Weighted clusters for the spin-1/2 XXZ model on the bond-decorated honeycomb lattice, Δ = 0.5

Spins 1/2 sit on the infinite honeycomb lattice with an extra site on every bond. Its 2D cell has five sites (A1, A2, B1 to B3), and B2(−1,0) is B2 shifted by (−1,0) cells. Each cell's six bonds are equivalent, with J = 1: A1–B1, A1–B2(−1,0), A1–B3(0,−1), A2–B1, A2–B2, A2–B3.
H = Σ J (SˣᵢSˣⱼ + SʸᵢSʸⱼ + Δ SᶻᵢSᶻⱼ) counts each bond once, with Δ = 0.5 and ħ = 1. Bound the ground-state energy per site, e.

Bounds are rounded outwards (lower ones down, upper ones up). Unless stated otherwise, gaps and percentages come from the printed numbers.

Let t be the mean of ⟨SˣSˣ + SʸSʸ⟩ over the bonds and z that of ⟨SᶻSᶻ⟩ over the bonds. Then e = 1.2 t + 0.6 z. One bond splits by its total Sᶻ, with levels −0.625, 0.375, 0.125. Term by term, e ≥ −(6/5) × 0.625 = −0.7500.

Any state bounds e from above. These repeat a unit along the given cell vectors, perhaps with commuting or disjoint gates on top, so that interval arithmetic can evaluate them on the infinite lattice.
optimized unit | repeated by | e ≤
five unentangled spins | (1,0) (0,1) | −0.3 + 10⁻⁶
five spins with 6 commuting gates exp(−iθSᶻSᶻ), one a bond, in local axes | (1,0) (0,1) | −0.3916
one 15-site cluster | (1,1) (1,−2) | −0.3858
one 16-site and one 4-site cluster joined by five 4-site gates | (2,−2) (1,1) | −0.4008

For Anderson's cluster bound, spread one cell's total couplings, 6 for t and 3 for z, over the matching terms in a cluster, to make an operator W. Averaged over its symmetry copies, ⟨W⟩ = 5e in the ground state, so e ≥ λ/5 for its lowest eigenvalue λ. The weights can be tuned, and other terms added with weights that cancel over equivalent places, since neither changes that average. These are six of 27 clusters tried with tuned weights, each the best trade-off of bound and simplicity in its size range, except V, picked as a weaker contrast:
I, A1 with its three neighbours and one further site: A1, B1, A2, B2(−1,0), B3(0,−1)
II, B1 with its two neighbours and four further sites: B1, A1, A2, B2, B3, B2(−1,0), B3(0,−1)
III, B1 with its two neighbours and six further sites: B1, A1, A2, B2(−1,0), B3(0,−1), B2, B3, A1(1,0), A1(0,1)
IV, A1 with its three neighbours and seven further sites: A1, B1, A2, B2(−1,0), B3(0,−1), A2(−1,0), A2(0,−1), B1(−1,0), B1(0,−1), B2(0,−1), B3(−1,0)
V, a dodecagon: A1, B1, A2, B2, A1(1,0), B3(1,−1), A2(1,−1), B1(1,−1), A1(1,−1), B2(0,−1), A2(0,−1), B3(0,−1)
VI, A1 with its three neighbours and nine further sites: A1, B1, B2(−1,0), B3(0,−1), A2, A2(−1,0), A2(0,−1), B2, B3, B1(−1,0), B1(0,−1), B2(0,−1), B3(−1,0)

The table has certified lower bounds on e, with the number of free weights in brackets. The gap is from a row's best bound to the best trial state's energy, relative to that energy's magnitude, 0.4008.
cluster | sites | bonds | equal weights | tuned weights | added pair terms | added four-site terms | gap | seconds
I | 5 | 4 | −0.4704 | −0.4358 (4) | −0.4340 (6) | −0.4340 (9) | 8.3% | 0.1
II | 7 | 6 | −0.4299 | −0.4237 (2) | −0.4194 (4) | −0.4192 (7) | 4.6% | 0.4
III | 9 | 8 | −0.4570 | −0.4199 (8) | −0.4154 (24) | not run | 3.6% | 0.7
IV | 11 | 10 | −0.4368 | −0.4163 (10) | −0.4110 (38) | not run | 2.5% | 2
V | 12 | 12 | −0.4558 | none free | none free | none free | 14% | 0.5
VI | 13 | 12 | −0.4230 | −0.4139 (4) | −0.4103 (10) | not run | 2.4% | 2
On VI, tuned weights close 41% of the gap from −0.4230 and added pair terms 16%. The 11 sites of IV beat the 12 of V by 0.0448.

Number the sites of IV from 1 to 11. Each row's terms share its weight evenly.
for | terms | equal weight | mean in a ground state of that W | tuned weight
t | 1–2 | 0.6 | −0.192 | 0.86
t | 1–4, 1–5 | 1.2 | −0.312 | 2.41
t | 2–3 | 0.6 | −0.453 | 0.03
t | 4–6, 5–7 | 1.2 | −0.254 | 1.68
t | 6–8, 7–9 | 1.2 | −0.332 | 0.51
t | 6–11, 7–10 | 1.2 | −0.332 | 0.51
z | 1–2 | 0.3 | −0.058 | 0.51
z | 1–4, 1–5 | 0.6 | −0.112 | 0.95
z | 2–3 | 0.3 | −0.211 | 0.22
z | 4–6, 5–7 | 0.6 | −0.068 | 0.12
z | 6–8, 7–9 | 0.6 | −0.110 | 0.6
z | 6–11, 7–10 | 0.6 | −0.110 | 0.6
Equal weights let t be −0.453 on 2–3 but −0.192 on the equivalent 1–2. Tuning gives these two terms the weights 0.030 and 0.86, and both means become −0.300 in a mixture of the tuned W's lowest states. For total Sᶻ = 1/2, 3/2, 5/2, 7/2, 9/2, W's lowest levels are −2.0813, −2.0545, −1.9548, −1.4668, −0.7863, and no other sector goes below the least of them. With these rounded weights, interval Cholesky factorization proves W ≥ −2.0813, so e ≥ −0.4163.

That optimum still tells apart operators that the lattice makes equivalent. Added terms equalize the sets (a), (b) and (c) in turn, each the best of up to four tried, using nine of the 28 further free weights.
set | added terms | mean just before its turn | weight
(a) | SˣSˣ + SʸSʸ on 3–8, 3–9 | −0.237 | −0.08
(a) | SˣSˣ + SʸSʸ on 6–10, 7–11 | −0.178 | 0.08
(b) | SˣSˣ + SʸSʸ on 1–8, 1–9 | −0.171 | 0.42
(b) | SˣSˣ + SʸSʸ on 1–10, 1–11 | −0.174 | 0.26
(b) | SˣSˣ + SʸSʸ on 2–6, 2–7 | −0.185 | −0.18
(b) | SˣSˣ + SʸSʸ on 3–4, 3–5 | −0.194 | −0.28
(b) | SˣSˣ + SʸSʸ on 4–7, 5–6 | −0.178 | −0.22
(c) | Sᶻ₂Sᶻ₄, Sᶻ₂Sᶻ₅ | −0.001 | 0.05
(c) | Sᶻ₄Sᶻ₅ | −0.001 | 0.14
(c) | Sᶻ₄Sᶻ₈, Sᶻ₅Sᶻ₉ | −0.001 | −0.26
(c) | Sᶻ₄Sᶻ₁₁, Sᶻ₅Sᶻ₁₀ | −0.001 | −0.19
(c) | Sᶻ₈Sᶻ₁₁, Sᶻ₉Sᶻ₁₀ | 0.017 | 0.26
The twelve earlier weights are now 1.51, 2.51, 0.45, 1.59, −0.03, −0.03, 0.64, 2.13, −0.11, −0.92, 0.61, 0.65. With this rounding, W ≥ −2.0691, so e ≥ −0.4139, a gain of 0.0024. With unrounded weights, the three steps bring 31%, 50% and 19% of the gain. The table's −0.4110 comes from a separate certificate, with all 38 free weights tuned to seven decimals.

The best lower bound is the table's entry for VI with added pair terms, whose certificate isn't printed. So −0.4103 ≤ e ≤ −0.4008, which is 0.1008 to 0.1103 below the unentangled state's −0.3. Quantum Monte Carlo on 980 sites at temperature 1/40 gives an uncertified −0.4032 ± 0.0001, 75% of the way from the lower bound to the upper.
uncertified mean | optimum of cluster VI | best trial state | difference × coefficient in e
t | −0.2966 | −0.2885 | 0.0097
z | −0.0906 | −0.0911 | −0.0003
The last column adds up to 0.0094, which differs from cluster VI's gap of 0.0095 owing to rounding.

Retuning cluster IV, without added terms, at other values of Δ gives these bounds, beside its uncertified means:
Δ | e ≥ | t | z
−0.1 | −0.3558 | −0.30 | −0.07
0.1 | −0.3743 | −0.30 | −0.08
0.3 | −0.3944 | −0.30 | −0.09
0.7 | −0.4398 | −0.29 | −0.10
0.9 | −0.4657 | −0.29 | −0.11
1.3 | −0.5369 | −0.22 | −0.17
Used as a trial state at another Δ, the original ground state has energy e + (1.2 z)(Δ − 0.5), which can't be below that row's bound. Since e ≤ −0.4008, Δ = 0.9 gives z ≥ (−0.4657 + 0.4008)/0.48 ≥ −0.136 and Δ = −0.1 gives z ≤ (−0.3558 + 0.4008)/(−0.72) ≤ −0.062.